A moment bootstrap for the extended Hubbard model on the simple cubic lattice at n = 1/2

Spin-½ electrons move on an infinite three-dimensional lattice. The bond vectors, in the lattice basis, are (1,0,0), (0,1,0), (0,0,1). Each site has six bonds.

  H = Σ_bonds [−t T_ij + V n_i n_j] + Σ_sites U d_i,

with T_ij = Σ_σ (c†_iσ c_jσ + h.c.), n_i = n_i↑ + n_i↓ and d_i = n_i↑ n_i↓. Here t = 1, V = 0.5 and U = 1. There are n = 1/2 electrons per site, and e is the ground-state energy per site. Which families of operators raise the lower bound on e most?

Bounds on e are rounded outwards (lower ones down, upper ones up), and a tiny safety margin can shift even round values. Gaps and percentages come from the rounded bounds.

For any operators O_a, the matrix ⟨O_a† O_b⟩ is positive semidefinite. The expectation values (moments) of a ground state averaged over the symmetries of H obey this. So the least energy of all symmetric moments that do, and that have the given density, is a lower bound, which a sum of squares certifies. Sites are named by position, so 100 is the site at (1,0,0). The equation of motion
  [c↑(111), H] = −[c↑(011) + c↑(101) + c↑(110) + c↑(112) + c↑(121) + c↑(211)] + n↓(111) c↑(111) + 0.5 [n(011) + n(101) + n(110) + n(112) + n(121) + n(211)] c↑(111)
suggests which O to try.

Positive density matrices on single bonds, kept throughout, give e ≥ −3.0001. At that optimum the amplitudes g = ⟨c†_i↑ c_j↑⟩ around a site have Σg² = 6 × 0.250² ≈ 0.375, above Pauli's limit ⟨n↑⟩(1 − ⟨n↑⟩) = 0.250 × 0.750 ≈ 0.188. Operators are taken from windows: those of radius 0 to 2, counted in bonds, around the sites 000 001 hold 2, 12 and 38 sites. Taking as O every c_i and c†_i in the largest window gives −1.7328. That optimum has Σg² = 6 × 0.1444² ≈ 0.125. The site is empty, spin up, spin down or doubly occupied with probabilities 0.500, 0.250, 0.250 and 0, for which Cauchy–Schwarz allows 0.250(√0.500 + √0)² ≈ 0.125. Adding b_iσ = (2n_i,−σ − 1)c_iσ gives −1.6240. With windows of radius 0, 1 and 2 this bound is −3.0001, −1.7392 and −1.6240.

Upper bounds come from trial states. Uncorrelated sites, filled at random so as to minimize just the on-site terms, have energy 0.375. A Hartree–Fock state with no appreciable local spins and about equal densities on all sites gives e ≤ −1.1789. Separate rods holding 2/3 of the bonds, in matrix-product states of bond dimension 50, give e ≤ −0.8181. A gap is the distance from a lower bound to −1.1789, relative to the energy 0.375 + 1.1789 = 1.5539 gained over the uncorrelated sites.

Each round now tries every remaining family and keeps the best. One-site operators fill the window of radius 2, and the others that of radius 1, which has 15 bonds. Here a pair i, j is a bond; l is two bonds from i; ñ_i = n_i − 1; S is the spin. Adjoints and all spin components are included. The 4-site ρ is the density matrix of the sites 000 001 010 011. A ground state also has ⟨[H, O]⟩ = 0, which is tried for number-conserving O of low degree whose equation needs no new moments. Each entry is the rise of the rounded lower bound, in percent of the distance 0.4451 from −1.6240 to the upper bound, and 0 stands for anything under 0.05.
family | new moments at first | round 1 | round 2 | round 3 | round 4 | round 5 | round 6
{n_i, n_i², S_i, c†_i c_j} | 125 | 4.9 | 3.0 | 0.9 | 0.6 | 0.9 | kept
{c_i c_i, c_i c_j} | 44 | 2.4 | 0 | 0 | 0 | 0 | 0
ñ_i c_j | 75 | 39.2 | kept | kept | kept | kept | kept
S_i c_j | 93 | 2.2 | 4.2 | 1.6 | kept | kept | kept
c†_i c_j c_j | 75 | 3.3 | 2.2 | 0.8 | 0.9 | kept | kept
S_i S_j | 24 | 0 | 0 | 0 | 0 | 0 | 0
S_i b_j | 93 | 0.6 | 0.6 | 0.5 | 0.3 | 0.1 | 0.1
S_i c_l | 248 | 0 | 0.1 | 0.1 | 0.3 | 0.2 | 0.2
4-site ρ | 162 | 11.6 | 5.8 | kept | kept | kept | kept
⟨[H, O]⟩ = 0 | 0 | no equations | no equations | no equations | no equations | 0 | 0

In the ladder each row adds to those above it. The last columns are some uncertified means at one optimum. Sums and limits use their unrounded values.
added | moments | largest matrix | seconds for this solve alone | lower bound | gap | d_i | T_ij | n_i n_j | S_i·S_j | Σg² | its Cauchy–Schwarz limit
bonds only | 10 | 4 | <0.1 | −3.0001 | 117% | 0.000 | 1.000 | 0.000 | 0.000 | 0.375 | 0.125
c_i | 24 | 38 | <0.1 | −1.7328 | 36% | 0.000 | 0.578 | 0.000 | 0.000 | 0.125 | 0.125
b_i | 52 | 76 | 0.2 | −1.6240 | 29% | 0.047 | 0.572 | 0.030 | −0.023 | 0.123 | 0.186
ñ_i c_j | 127 | 106 | 0.5 | −1.4494 | 17% | 0.057 | 0.559 | 0.115 | −0.041 | 0.117 | 0.187
4-site ρ | 279 | 106 | 1 | −1.4237 | 16% | 0.059 | 0.563 | 0.138 | −0.049 | 0.119 | 0.187
S_i c_j | 385 | 136 | 2 | −1.4168 | 15% | 0.059 | 0.565 | 0.145 | −0.032 | 0.120 | 0.187
c†_i c_j c_j | 498 | 166 | 4 | −1.4129 | 15% | 0.060 | 0.566 | 0.150 | −0.033 | 0.120 | 0.187
{n_i, n_i², S_i, c†_i c_j} | 603 | 166 | 5 | −1.4091 | 15% | 0.061 | 0.566 | 0.152 | −0.033 | 0.120 | 0.187
S_i c_l | 988 | 226 | 12 | −1.4082 | 15% | 0.061 | 0.566 | 0.153 | −0.032 | 0.120 | 0.187
all the others at once | 1320 | 256 | 21 | −1.4077 | 15% | 0.062 | 0.567 | 0.154 | −0.033 | 0.120 | 0.187

From the bound −1.4082 after round 6, leaving out c_i costs 0.1834; ñ_i c_j costs 0.0828; S_i c_j costs 0.0075; b_i costs 0.0072; 4-site ρ costs 0.0047; c†_i c_j c_j costs 0.0046; {n_i, n_i², S_i, c†_i c_j} costs 0.0039; S_i c_l costs 0.0009.

The gap 0.2288 of the best bound splits among the terms of H by the difference of their uncertified means:
term | coefficient per site | mean in the bound | in the best trial state | part of the gap
d_i | 1 | 0.062 | 0.063 | 0.001
T_ij | −3 | 0.567 | 0.522 | 0.135
n_i n_j | 1.5 | 0.154 | 0.216 | 0.093

Result: −1.4077 ≤ e ≤ −1.1789, a gap of 15%.